H beside a point charge of −0.25 at a separation of 2.5, lowest π state: a lower bound from the local energy, built term by term

An electron moves around two fixed point charges on the z axis: A, of charge 1, at z = −1.25, and B, of charge −0.25, at z = 1.25. Its distances are a from A and b from B. E is the lowest level with angular momentum 1 about the z axis. In atomic units, without the constant Coulomb energy between A and B,
  H = −∇²/2 + V, with V = 1/(4b) − 1/a.
A large variational calculation gives E ≈ −0.0764074 (computed), and the continuum for this symmetry starts at 0. The task is to prove a lower bound without a basis set.

Use the prolate spheroidal coordinates λ = 2(a + b)/5 and μ = 2(a − b)/5, and let p = λ² − μ², so that λ ≥ 1, −1 ≤ μ ≤ 1 and V = μ/p − 3λ/(5p). The lowest state is unique and has no nodes beyond those that its symmetry forces, so it is χ times a function of λ and μ, where χ = x + iy. As ∇²χ = 0, ∇²(χf) = χΔf, where Δf = ∇²f + 2∇χ·∇f/χ. Then
  |∇λ|² = 16(λ² − 1)/(25p), |∇μ|² = 16(1 − μ²)/(25p), ∇λ·∇μ = 0, Δλ = 64λ/(25p), Δμ = −64μ/(25p).

The local energy of φ = χ exp(−S) is
  W = Hφ/φ = V + ΔS/2 − |∇S|²/2.
For any state ψ of this form, integration by parts gives ⟨ψ|H − W|ψ⟩ = ∫|∇ψ − ψ∇φ/φ|²/2 ≥ 0, so E ≥ inf W (Barta's inequality). Here S must be finite inside the region. It may have cusps, but no kink across a surface, which would add a delta function to W. W is concave in the coefficients of S, so optimizing them is a convex problem with one constraint for each configuration, and only a few constraints are active. Adding a multiple of f to S changes W at the rate Δf/2 − ∇S·∇f. It can raise the best bound by at most its coefficient times the sum of these rates, weighted by the active constraints' Lagrange multipliers. Limits are for ε → 0⁺. Where W diverges, the constraint is that its leading coefficient is not negative, and the rates are those of that coefficient. The rates use the printed coefficients. Multipliers and optimized values are only computed. The multipliers add up to 1, apart from those where W diverges, and negligible ones are left out. “Proved” means that W ≥ the bound, with its denominators cleared, was verified rigorously for all configurations by Bernstein subdivision. Proved bounds are rounded down, and the gaps and their percentages come from the bounds and E as printed.

Start with S = αλ + βμ, for which
  W = −8α²(λ² − 1)/(25p) − 8β²(1 − μ²)/(25p) + (32α − 15)λ/(25p) + (25 − 32β)μ/(25p).
With β = 0.74 and α = 0.54, E ≥ −0.0934 is proved, which leaves a gap of 0.017 to the computed E.
At the optimum, the active constraints are:
  (1) λ = 1/ε + 1, μ = 1 (far away, on the axis, on the side of B): W → −8α²/25, multiplier 0.81
  (2) λ = 1, μ = −0.33 (between A and B, 0.84 from A): W = −8β²/25 + 12800α/8911 + 4224β/8911 − 9300/8911, multiplier 0.19
Constraint (2) lies on λ = 1, where
  W = −8β²/25 + (32α − 15)/(25(1 − μ²)) + (25 − 32β)μ/(25(1 − μ²)).

Each new term comes from a scan of simple ones, with constants sized from the variational wave function. Every candidate in turn is added, with all the coefficients roughly optimized, and one is picked by how much of the gap it closes, with a penalty for a long Δf. The other candidates shown are sampled afterwards, favouring those that gain, but leaving out any that beat it or nearly tie. Pairs of the candidates shown are tried too, though some may be skipped. A pair is kept only if it looks clearly better than those tried that include the term picked and have no tiny coefficient. The search also tries dropping a term that it added earlier, or changing any constant in it. These tries are reported only when they are adopted.

Round 1. About 50 candidates are tried for a term γf, including these:
  f = μ⁴, Δf = 64(3μ² − 7μ⁴)/(25p).
  f = ln(λ), Δf = 16(1/λ² + 3)/(25p).
  f = λμ², Δf = 32(λ − 3λμ²)/(25p).
  f = ln(2 + λ + μ), Δf = (64(λ − μ)/(2 + λ + μ) + 16(μ² − λ²)/(2 + λ + μ)²)/(25p).
With all the coefficients optimized again:
  f | rates at (1), (2) | weighted sum | best γ | bound
  μ⁴ | 0, 0.42 | 0.080 | 0.0065 | −0.0927
  ln(λ) | 0, 1.4 | 0.27 | 0.085 | −0.0778
  λμ² | −0.35, 0.80 | −0.13 | no gain (meaning under about 1% of what is left to gain)
  ln(2 + λ + μ) | 0, 0.49 | 0.093 | 0.22 | −0.0788
Keep ln(λ), so that S = αλ + βμ + γ ln(λ).
With γ = 0.085, β = 0.73 and α = 0.493, E ≥ −0.07781 is proved, which leaves a gap of 0.0014.
At the optimum, the active constraints are:
  (1) λ = 3.3, μ = −0.33 (3.7 from A): multiplier 0.78
  (2) λ = 1/ε + 1, μ = 1 (far away, on the axis, on the side of B): W → −8α²/25, multiplier 0.22

Round 2. About 50 candidates are tried for a term δf, including these:
  f = μ⁴/λ², Δf = 96(2μ²/λ² − μ⁴/λ⁴ − 5μ⁴/λ²)/(25p).
  f = ln(1.5 − μ), Δf = (64μ/(1.5 − μ) − 16(1 − μ²)/(1.5 − μ)²)/(25p).
  f = ln(4 − μ), Δf = (64μ/(4 − μ) − 16(1 − μ²)/(4 − μ)²)/(25p).
One more from the sample is left out, because its weighted sum of rates is unreliable.
With all the coefficients optimized again:
  f | rates at (1), (2) | weighted sum | best δ | bound
  μ⁴/λ² | 0.0033, 0 | 0.0026 | 0.010 | −0.07777
  ln(1.5 − μ) | −0.0082, 0 | −0.0064 | −0.082 | −0.07729
  ln(4 − μ) | −0.0015, 0 | −0.0012 | −1.0 | −0.07664
Keep ln(4 − μ), so that S = αλ + βμ + γ ln(λ) + δ ln(4 − μ).
With δ = −1.045, γ = 0.073, β = 0.5028 and α = 0.4894, E ≥ −0.07666 is proved, which leaves a gap of 0.00025.
At the optimum, the active constraints are:
  (1) λ = 3.3, μ = −0.41 (3.6 from A): multiplier 0.71
  (2) λ = 1/ε + 1, μ = 1 (far away, on the axis, on the side of B): W → −8α²/25, multiplier 0.22
  (3) λ = 3.3, μ = 1 (on the axis, 2.9 from B): multiplier 0.07
Constraint (3) lies on μ = 1, where
  W = −8γ/(25λ²) − (96β − 96γ − 32δ − 75)/(75(λ² − 1)) + (32α − 15)λ/(25(λ² − 1)) − 8(γ/λ + α)²/25.

Round 3. About 45 candidates are tried for a term ηf, including these:
  f = ln(10 + λ²), Δf = (32(5λ² − 1)/(10 + λ²) + 64(λ² − λ⁴)/(10 + λ²)²)/(25p).
  f = ln(3 − μ²), Δf = (32(5μ² − 1)/(3 − μ²) + 64(μ⁴ − μ²)/(3 − μ²)²)/(25p).
  f = ln(1.5 − μ).
  f = λμ, Δf = 0.
With all the coefficients optimized again:
  f | rates at (1), (2), (3) | weighted sum | best η | bound
  ln(10 + λ²) | 0.028, 0, 0.030 | 0.022 | 0.012 | −0.076460
  ln(3 − μ²) | −0.016, 0, 0.13 | −0.0023 | no gain
  ln(1.5 − μ) | −0.013, 0, 0.26 | 0.0090 | 0.0027 | −0.076638
  λμ | 0.0026, −0.31, −0.33 | −0.089 | no gain
Keep ln(10 + λ²), so that S = αλ + βμ + γ ln(λ) + δ ln(4 − μ) + η ln(10 + λ²).
With η = 0.012, δ = −1.047, γ = 0.06, β = 0.5022 and α = 0.48817, E ≥ −0.076462 is proved, which leaves a gap of 0.000055.
At the optimum, the active constraints are:
  (1) λ = 6, μ = −0.4 (7.0 from A): multiplier 0.5295
  (2) λ = 2.3, μ = −0.41 (2.4 from A): multiplier 0.25
  (3) λ = 6, μ = 1 (on the axis, 6.3 from B): multiplier 0.22
  (4) λ = 2.3, μ = 1 (on the axis, 1.6 from B): multiplier 0.0005

Round 4. About 40 candidates are tried for a term ζf, including these:
  f = λμ.
  f = ln(2 + μ), Δf = (16(μ² − 1)/(2 + μ)² − 64μ/(2 + μ))/(25p).
  f = ln(1 + μ²), Δf = (32(1 − 5μ²)/(1 + μ²) + 64(μ⁴ − μ²)/(1 + μ²)²)/(25p).
  f = 1/λ², Δf = −32(3/λ⁴ + 1/λ²)/(25p).
With all the coefficients optimized again:
  f | rates at (1), (2), (3), (4) | weighted sum | best ζ | bound
  λμ | 0.059, −0.063, −0.32, −0.33 | −0.055 | no gain
  ln(2 + μ) | −0.00094, −0.0045, −0.012, −0.099 | −0.0043 | −0.0013 | −0.076455
  ln(1 + μ²) | 0.0072, 0.045, −0.037, −0.30 | 0.0068 | 0.00040 | −0.076457
  1/λ² | 0.0024, 0.0086, 0.0024, 0.010 | 0.0040 | 0.0069 | −0.076431
Keep 1/λ², so that S = αλ + βμ + γ ln(λ) + δ ln(4 − μ) + η ln(10 + λ²) + ζ/λ².
With ζ = 0.007, η = 0.0083, δ = −1.047, γ = 0.0626, β = 0.5022 and α = 0.48864, E ≥ −0.076433 is proved, which leaves a gap of 0.000026.

In all, S = 0.48864λ + 0.5022μ + 0.0626 ln(λ) − 1.047 ln(4 − μ) + 0.0083 ln(10 + λ²) + 0.007/λ²
gives E ≥ −0.076433. The gap is 0.15% of the first one, and 0.034% of the binding energy. Optimized, all the terms give −0.076431, and leaving out one that was added earlier would give:
  without ln(λ): −0.07704
  without ln(4 − μ): −0.07754
  without ln(10 + λ²): −0.076556